Temple's bound as a function of the coupling for a particle on the 3-sphere

A particle on the unit 3-sphere has H = −∇² + V with V = gP and P = −cos²θ (ħ²/2m = 1), where θ is the angle from a pole. E₀ is its lowest energy. Enclose E₀ by explicit functions of a small g ≥ 0.

Bounds are rounded outwards (lower ones down, upper ones up). Percentage gaps come from the rounded numbers as printed.

The ground state has no node, so work among functions of θ alone. Here ∇²ψ = ψ″ + 2ψ′ cot θ, with weight sin²θ. Put c = cos θ ∈ [−1, 1].

At g = 0, φ = 1 has energy 0 and the next level is 3. As
  P + 1 = 1 − c² ≥ 0
the next level stays at or above 3 − g. Averaging over the normalized measure, ⟨cⁿ⁺²⟩/⟨cⁿ⟩ = (n + 1)/(n + 4) and odd moments vanish, so ⟨c²⟩ = 1/4, ⟨c⁴⟩ = 1/8, ⟨c⁶⟩ = 5/64 and ⟨c⁸⟩ = 7/128. Then
  ⟨P⟩ = ⟨−c²⟩ = −1/4
  ⟨P²⟩ = ⟨c⁴⟩ = 1/8
so for g < 4, Temple's inequality puts E₀ between η = −g/4 and η − (1/16)g²/(3 − 3g/4).

The state ψ = (1 + gh)φ with h = c²/8 − 1/32 has ⟨h⟩ = 0 and cancels the first order, leaving (H − η)ψ = g²Rφ with R = (P + 1/4)h = −c⁴/8 + c²/16 − 1/128. Here
  ⟨h²⟩ = ⟨c⁴/64 − c²/128 + 1/1024⟩ = 1/512 − 1/512 + 1/1024 = 1/1024
  ⟨R⟩ = ⟨−c⁴/8 + c²/16 − 1/128⟩ = −1/64 + 1/64 − 1/128 = −1/128
  ⟨hR⟩ = ⟨−c⁶/64 + 3c⁴/256 − 3c²/1024 + 1/4096⟩ = −5/4096 + 3/2048 − 3/4096 + 1/4096 = −1/4096
  ⟨R²⟩ = ⟨c⁸/64 − c⁶/64 + 3c⁴/512 − c²/1024 + 1/16384⟩ = 7/8192 − 5/4096 + 3/4096 − 1/4096 + 1/16384 = 3/16384
So the squared norm is N = 1 + g²/1024, and the form of H − η is q = −g²/128 − g³/4096. With Δ = 3 − 3g/4, Temple's inequality reads (Δq − g⁴⟨R²⟩)/(ΔN − q) ≤ E₀ − η ≤ q/N while ΔN > q, that is
  (21g³/4096 − 3g²/128)/(3 − 3g/4 + 11g²/1024 − g³/2048) ≤ E₀ − η ≤ (−g²/128 − g³/4096)/(1 + g²/1024)
Both sides start with the second-order term −g²/128.

At three couplings, the last bounds on E₀ and their gap as a share of the second-order term are
g | lower | upper | numerical (uncertified) | size of that term | gap
1/3 | −0.08421088 | −0.08421033 | −0.08421046 | 0.000868 | 0.063%
1 | −0.258102 | −0.258048 | −0.258059 | 0.00781 | 0.69%
2 | −0.53427 | −0.53307 | −0.53323 | 0.0313 | 3.8%